LiH³⁺ along a magnetic field of 2.4e8 T

Nuclei of charges 3 and 1 are fixed on the z axis at −0.2 and 0.2, at distances r₁ and r₂ from the electron. In atomic units the nonrelativistic electron has H = ½(p + A)² − 500 − 3/r₁ − 1/r₂, with A = 500(−y, x, 0), so B = 1000, and the lowest Landau level is at 0. In the 3D continuum, enclose E, the second level with L_z = −2.

Bounds, including those on constants and percentages, are rounded outwards (lower ones down, upper ones up), as are the least and greatest depths. Gaps and percentages come from the printed numbers.

The Landau level n costs 1000n. Let Vₙ(z) be the attraction's element between levels 0 and n. A unit charge at the origin has V₀ = √500·[(3 − 4ζ² + 4ζ⁴)g + 6ζ − 4ζ³]/8, with ζ = √500·|z| and g = √π exp(ζ²) erfc ζ. That peaks at (3/8)√(500π) ≤ 14.87, where (Vₙ/V₀)² = 1/12, 3/128 and 5/512 for n = 1, 2, 3, and falls as 1/|z| − 0.003/|z|³. On n ≥ 1, a computed matrix norm gives 1/r ≤ 0.53n√B, so the attraction uses at most 4·0.53/√1000 ≤ 0.068 of those levels' cost. Completing the square on them puts E between the second levels of the 1D wells V₀ (of all the nuclei) and
  W = V₀ + Y/0.932,  Y = Σ Vₙχₙ over all n ≥ 1.
Freezing z gives χₙ = Vₙ/(1000n), and Schur's test allows the smoothed χₙ = (1000n + ½p_z²)⁻¹Vₙ. The table's Y is summed from unrounded Vₙ.
z | axial attraction | V₀ | V₁ | V₂ | frozen Y | smoothed Y
−0.2 | ∞ | 47.0 | 12.9 | 6.8 | 0.20 | 0.16
0 | 20.0 | 18.7 | 0.667 | 0.054 | 4.5e-4 | 5.1e-4
0.2 | ∞ | 22.2 | 4.37 | 2.3 | 0.023 | 0.019
0.22 | 57.1 | 21.1 | 3.70 | 1.7 | 0.016 | 0.014
0.24 | 31.8 | 19.1 | 2.61 | 1.0 | 0.0074 | 0.0075
0.28 | 18.8 | 15.4 | 1.19 | 0.29 | 0.0015 | 0.0017
0.36 | 11.6 | 11.0 | 0.317 | 0.033 | 1.0e-4 | 1.2e-4
0.6 | 6.25 | 6.19 | 0.0351 | 6.8e-4 | 1.2e-6 | 1.3e-6
1.8 | 2.13 | 2.12 | 0.00107 | 1.4e-6 | 1.1e-9 | 1.1e-9

The nodes of u″ = −q²u, q² = 2(depth + ε), count the levels below ε. Take ε = −11.5 with the frozen W's greatest depth in each step, and ε = −6.45 with V₀'s least. Start from u′/u = 2.40 and 3.59, for the depths 8.63 and 0 further left, and carry q and u′/u unrounded.
z | greatest | q | final u′/u | least | q | final u′/u
−0.6 to −0.45 | 13.1 | 1.79 | 1.39 | 8.6 | 2.07 | 1.88
−0.45 to −0.37 | 17.9 | 3.58 | 0.304 | 12.9 | 3.59 | 0.708
−0.37 to −0.3 | 26.1 | 5.40 | −1.80 | 17.8 | 4.76 | −0.896
−0.3 to −0.25 | 36.8 | 7.11 | −4.91 | 26 | 6.25 | −3.06
−0.25 to −0.18 | 47.3 | 8.46 | −17.4 | 36.6 | 7.77 | −10.2
−0.18 to 0 | 44.9 | 8.17 | 4.89 (after a node) | 18.6 | 4.93 | 10.6 (after a node)
0 to 0.13 | 18.8 | 3.82 | 1.66 | 17.3 | 4.66 | 2.86
0.13 to 0.19 | 22.2 | 4.63 | 0.313 | 18.7 | 4.95 | 1.14
0.19 to 0.24 | 22.3 | 4.65 | −0.774 | 19 | 5.01 | −0.133
0.24 to 0.28 | 19.1 | 3.90 | −1.43 | 15.3 | 4.21 | −0.852
0.28 to 0.34 | 15.5 | 2.83 | −2.10 | 11.7 | 3.24 | −1.57
0.34 to 0.42 | 11.8 | 0.775 | −2.58 | 9.09 | 2.30 | −2.29
0.42 to 0.6 | 9.11 | 2.19i | −3.16 | 6.18 | 0.735i | −3.72
Beyond 0.6 the depths 6.2 and 0 add a node if u′/u < −3.26 and −3.59. With 1 and 2 nodes, −11.5 ≤ E ≤ −6.45.

With fine steps, and χ₁ to χ_N smoothed and used in the trial f(z)(|0⟩ + Σχₙ|n⟩):
N | lower | upper | gap/binding | seconds
0 | −8.9821 | −8.9750 | 0.079% | 0.5
1 | −8.9817 | −8.9796 | 0.023% | 0.5
3 | −8.9817 | −8.9802 | 0.017% | 0.5
10 | −8.9817 | −8.9803 | 0.016% | 0.5
40 | −8.9817 | −8.9803 | 0.016% | 0.5
Relative gaps use the electron's binding energy at the best upper bound, 8.9803, or about 244 eV. The adiabatic approximation, which keeps V₀ alone, has its level between −8.9758 and −8.9750. So the fine steps account for a gap of at most 0.0090%, and that approximation misses between 0.050% and 0.075% of the binding.

The adiabatic state has ⟨V₀⟩ ≈ 15.0, ⟨z⟩ ≈ 0.11 and √⟨z²⟩ ≈ 0.411 (uncertified), and rms distance from the axis √(6/1000) ≈ 0.0775.

At spacing R the nuclei repel with 3/R:
R | E from | to | total from | to
0.1 | −6.820 | −6.818 | 23.180 | 23.182
0.2 | −7.544 | −7.541 | 7.456 | 7.459
0.3 | −8.382 | −8.380 | 1.618 | 1.620
0.4 | −8.982 | −8.980 | −1.482 | −1.480
0.6 | −9.187 | −9.185 | −4.187 | −4.185
0.8 | −8.699 | −8.697 | −4.949 | −4.947
1.6 | −6.808 | −6.806 | −4.933 | −4.931
So the total has a local minimum between R = 0.6 and 1.6. A lone Li²⁺ with L_z = −2 has its lowest level between −20.462 and −20.457, below every total here.